Stark shift of 3-chlorophenol at 8 kV/cm

Treat 3-chlorophenol (SMILES Oc1cccc(Cl)c1), with the dihedral C(on the substituted side)–C–O–H near 180°, as a rigid rotor with principal axes a, b and c, ignoring nuclear spin and any torsion or inversion (whose tunnelling can average away a component of a real dipole). Its calculated dipole (B3LYP/def2-SVPD) is 2.64 D along the a axis and 1.45 D along the b axis. With no angular momentum about the field, a state is a function of the field's direction n = (x, y, z) in the frame (a, b, c). In GHz, with its rounded rotational constants, a coupling of 0.5034 per D·kV/cm and L = −i n×∇ on the unit sphere,

H = 3.43 L_x² + 1.19 L_y² + 0.882 L_z² − 10.6x − 5.8y.

Bound its lowest eigenvalue E, and how well 8 kV/cm orients the dipole. All claims are about this model, not about experiment.

Bounds, including derived ones and any figure marked "at least", are rounded outwards (lower ones down, upper ones up), and the field term's minimum is rounded down. Gaps and percentages come from the printed bounds.

The field term alone gives E ≥ −12.0831. To use the kinetic energy, take Barta's bound E ≥ min Hψ/ψ with ψ = exp(k·n). The linear part of this local energy is (2.072k_x − 10.6)x + (4.312k_y − 5.8)y, when k_z = 0, and the rest is −3.43(n×k)_x² − 1.19(n×k)_y² − 0.882(n×k)_z². Cancelling the linear part, with k ≈ (5.12, 1.35, 0), proves E ≥ −37.4, worse than before. The better choice k = (1.7, 0.65, 0) has

Hψ/ψ ≈ −7.0776x − 2.9972y − 0.3726x² + 1.9492xy − 2.549y² − 4.8883z².

Add 4.889(x² + y² + z² − 1), which is zero, and complete the squares:

4.516(x + 0.2158y − 0.7836)² + 2.13(y − 0.3451)² + 0.000725z² − 7.9155.

Done in exact fractions, this gives E ≥ −7.916.

From above, k = (2.1, 0.8, 0) has |⟨n⟩| = coth 2|k| − 1/(2|k|) = 0.777753, with |k| = 2.24722, and energy (0.777753/2.24722)(1.036·2.1² + 2.156·0.8² − 10.6·2.1 − 5.8·0.8). Hence E ≤ −7.251.

For a convergent ladder, keep the spherical harmonics up to J, and within the rest replace the field term by its minimum, about −12.0831. That lowers H and leaves only shell J + 1 coupled; higher shells lie above 0.882(J + 2)(J + 3) − 12.0831. At J = 0 the coupled levels solve E = −10.6²/[3(−10.01 − E)] − 5.8²/[3(−7.77 − E)], the rest of shell 1 lies at −7.46, and the bound is the least of all these.

J | lower | Ritz (upper) | gap/|E| | time
0 | −14 | 0 | 192% | 7 ms
1 | −10.2 | −5.8 | 60% | 5 ms
2 | −7.58 | −7.09 | 6.7% | 6 ms
3 | −7.288 | −7.266 | 0.30% | 7 ms
4 | −7.27912 | −7.27853 | 0.0081% | 7 ms
5 | −7.2789431 | −7.2789337 | 0.00013% | 8 ms
6 | −7.2789410 | −7.2789408 | 2.7×10⁻⁶% | 10 ms

So the exponentials miss E by 8.8% from below and 0.38% from above, and the ladder passes them at J = 2 and J = 3. Second-order perturbation theory, −(10.6²/2.072 + 5.8²/4.312)/3 = −20.7, is too low by at least 13. Harmonic libration about the field, with quanta 4.617 and 6.421, gives half their sum less 12.0831, or −6.564, too high by at least 0.71. Taken alone, the dipole along a gives [−6.4516, −6.4515] and the dipole along b gives [−2.0007, −2.0006]; their sum is too low by at least 1.1.

E is concave in the field, and its slope against the relative field is −√(10.6² + 5.8²)⟨cos⟩, for the angle between dipole and field. At 7.92 and 8.08 kV/cm it is at least −7.18585 and −7.37218, against at most −7.27894 midway. So (−7.18585 + 7.27894)/0.01 ≤ √(10.6² + 5.8²)⟨cos⟩ ≤ (−7.27894 + 7.37218)/0.01, and for 3-chlorophenol ⟨cos⟩ lies in [0.7704, 0.7717]. The last Ritz state has ⟨n⟩ = (0.726, 0.279, 0), uncertified, for a dipole along (0.877, 0.48, 0). The next eigenvalue of this H, 2.072 above E without a field, lies in [−1.202370, −1.202365] by the last row's matrices, which is 6.07657 to 6.07658 above it.

Gaps and ratios use the printed bounds unless stated. Intermediate decimals and uncertified values are each rounded from full precision. The comparisons with E use the table's best bounds, which are tighter than the worked exponentials'.